A moment bootstrap for the attractive Hubbard model on a two-dimensional net with four-rings, 8-rings and four sites per cell at n = 1

Spin-½ electrons move on an infinite two-dimensional lattice with sites A, B, C and D in each cell. Each cell's bonds, with the far end's cell offset in brackets, are of four types:
  α: A–C
  β: B–D
  γ: C–D, B–A(0,1)
  δ: B–B(1,0), D–D(1,0)
Coordination numbers are 2 for A and C, and 4 for B and D.

  H = −Σ_bonds t T_ij + Σ_sites (U/2) q_i²,

with T_ij = Σ_σ (c†_iσ c_jσ + h.c.) and q_i = n_i − 1. Here t = 1 and U = −2. There is n = 1 electron per site, and e is the ground-state energy per site. Which families of operators raise the lower bound on e most?

Bounds on e are rounded outwards (lower ones down, upper ones up). Gaps and percentages come from the rounded bounds.

For any operators O_a, the matrix ⟨O_a† O_b⟩ is positive semidefinite. The expectation values (moments) of a ground state averaged over the symmetries of H, particle–hole included, obey this. So the least energy of all symmetric moments that do, and that have the given density, is a lower bound, which a sum of squares certifies. Sites are named by position, so B10 is site B of cell (1,0). The equations of motion
  [c↑(A01), H] = −[c↑(B00) + c↑(C01)] − 2(n↓(A01) − ½) c↑(A01),
  [c↑(B10), H] = −[c↑(B00) + c↑(D10) + c↑(A11) + c↑(B20)] − 2(n↓(B10) − ½) c↑(B10)
suggest which O to try.

Positive density matrices on single bonds, kept throughout, give e ≥ −3.5414. At that optimum the amplitudes g = ⟨c†_i↑ c_j↑⟩ around site B have Σg² = 4 × 0.4932² ≈ 0.973, above Pauli's limit ⟨n↑⟩(1 − ⟨n↑⟩) = 0.500 × 0.500 ≈ 0.250. Operators are taken from windows: those of radius 0 to 3, counted in bonds, around the site A00 hold 1, 3, 7 and 17 sites. Taking as O every c_i and c†_i in the largest window gives −2.4108. That optimum has Σg² = 0.180² + 2 × 0.222² + 0.280² ≈ 0.209. The site is empty, spin up, spin down or doubly occupied with probabilities 0.4554, 0.0446, 0.0446 and 0.4554, for which Cauchy–Schwarz allows 0.0446(√0.4554 + √0.4554)² ≈ 0.081, so no state has these moments. Adding b_iσ = (2n_i,−σ − 1)c_iσ gives −2.1400. With windows of radius 0, 1, 2 and 3 this bound is −3.5414, −3.1664, −2.2239 and −2.1400.

Upper bounds come from trial states. Uncorrelated sites, filled at random so as to minimize just the on-site terms, have energy −1. A BCS state (on-site pair amplitudes up to 0.20) gives e ≤ −1.9797. Separate strips holding 11/12 of the bonds, in matrix-product states of bond dimension 50, give e ≤ −1.8127. A gap is the distance from a lower bound to −1.9797, relative to the energy −1 + 1.9797 = 0.9797 gained over the uncorrelated sites.

Each round now tries every remaining family and keeps the best. One-site operators fill the window of radius 3, and the others that of radius 2, which has 6 bonds. Here a pair i, j is a bond; a triple i, j, k is any three connected sites; l is two bonds from i; S is the spin. Adjoints and all spin components are included. The 3-site ρ is the density matrix of the sites A00 C00 D00, B00 C00 D00, B00 D00 B10, B00 A01 B10 and B00 B10 B20. A ground state also has ⟨[H, O]⟩ = 0, which is tried for number-conserving O of low degree whose equation needs no new moments. Each entry is the rise of the rounded lower bound, in percent of the distance 0.1603 from −2.1400 to the upper bound, and 0 stands for anything under 0.05.
family | new moments at first | round 1 | round 2 | round 3 | round 4 | round 5 | round 6
{n_i, n_i², S_i, c†_i c_j} | 180 | 0 | 0 | 0.1 | 0 | 0.6 | 0.4
{c_i c_i, c_i c_j} | 55 | 0 | 0 | 0 | 0 | 0.3 | 0
q_i c_j | 100 | 1.2 | 4.2 | 0.4 | 0.4 | 1.7 | 1.7
S_i c_j | 110 | 1.4 | 5.1 | 2.0 | kept | kept | kept
c†_i c_j c_j | 96 | 0.4 | 1.7 | 0.2 | 0.3 | 0.4 | 0.7
S_i S_j | 25 | 0 | 0 | 0 | 0 | 0 | 0
S_i b_j | 110 | 1.0 | 7.8 | kept | kept | kept | kept
c†_i c_j c_k | 445 | 0.1 | 1.9 | 0.4 | 1.2 | kept | kept
c_i c_l | 43 | 0 | 0 | 0 | 0 | 0 | 0
S_i c_l | 151 | 3.6 | kept | kept | kept | kept | kept
3-site ρ | 178 | 0.1 | 2.3 | 0.5 | 0.2 | 0.9 | 0.4
⟨[H, O]⟩ = 0 | 0 | 0.3 | 0.2 | 0.1 | 0.6 | 2.1 | kept
Once S_i c_l is in, the gain from S_i b_j grows from 1.0% to 7.8%. Once S_i c_l is in, the gain from S_i c_j grows from 1.4% to 5.1%. Most of what q_i c_j offered in round 2 is also supplied by S_i b_j.

In the ladder each row adds to those above it. The last columns are some uncertified means at one optimum. Sums and limits use their unrounded values.
added | moments | largest matrix | seconds for this solve alone | lower bound | gap | q_i² on B and D | T_ij on α | T_ij on β | T_ij on γ | T_ij on δ | Σg² | its Cauchy–Schwarz limit
bonds only | 26 | 4 | <0.1 | −3.5414 | 159% | 0.582 | 1.973 | 1.973 | 1.973 | 1.973 | 0.973 | 0.243
c_i | 39 | 17 | <0.1 | −2.4108 | 44% | 0.911 | 1.343 | 0.719 | 1.120 | 0.889 | 0.209 | 0.081
b_i | 86 | 34 | <0.1 | −2.1400 | 16% | 0.654 | 1.315 | 0.719 | 1.030 | 0.858 | 0.191 | 0.226
S_i c_l | 237 | 50 | <0.1 | −2.1342 | 16% | 0.662 | 1.296 | 0.712 | 1.031 | 0.855 | 0.189 | 0.224
S_i b_j | 394 | 62 | 0.2 | −2.1217 | 14% | 0.638 | 1.291 | 0.714 | 1.028 | 0.868 | 0.192 | 0.231
S_i c_j | 571 | 74 | 0.3 | −2.1185 | 14% | 0.638 | 1.303 | 0.718 | 1.028 | 0.866 | 0.192 | 0.231
c†_i c_j c_k | 1339 | 122 | 2 | −2.1166 | 14% | 0.638 | 1.299 | 0.718 | 1.031 | 0.864 | 0.192 | 0.231
⟨[H, O]⟩ = 0 | 1339 | 122 | 2 | −2.1133 | 14% | 0.626 | 1.353 | 0.740 | 1.027 | 0.855 | 0.191 | 0.234
q_i c_j | 1510 | 134 | 3 | −2.1106 | 13% | 0.629 | 1.362 | 0.750 | 1.013 | 0.847 | 0.189 | 0.233
all the others at once | 1996 | 146 | 5 | −2.1065 | 13% | 0.627 | 1.383 | 0.758 | 0.997 | 0.848 | 0.188 | 0.234
A spin with four neighbours has Σ_j S_i·S_j ≥ −1.5. In the row 'c_i', site B holds a spin with probability 0.089, which allows −0.134, yet the sum is −0.214. The later rows respect this to 0.01 at that site.

From the bound −2.1106 after round 6, leaving out c_i costs 0.0897; b_i costs 0.0197; S_i c_l costs 0.0065; c†_i c_j c_k costs 0.0063; S_i c_j costs 0.0059; ⟨[H, O]⟩ = 0 costs 0.0033; q_i c_j costs 0.0027; S_i b_j costs 0.0023.

The gap 0.1268 of the best bound splits among the terms of H by the difference of their uncertified means:
term | coefficient per site | mean in the bound | in the best trial state | part of the gap
q_i² on A and C | −0.5 | 0.6715 | 0.5766 | 0.0475
q_i² on B and D | −0.5 | 0.6265 | 0.5492 | 0.0387
T_ij on α bonds | −0.25 | 1.3832 | 1.2982 | 0.0213
T_ij on β bonds | −0.25 | 0.7575 | 0.6966 | 0.0152
T_ij on γ bonds | −0.5 | 0.9970 | 1.0366 | −0.0198
T_ij on δ bonds | −0.5 | 0.8475 | 0.7998 | 0.0239

Result: −2.1065 ≤ e ≤ −1.9797, a gap of 13%.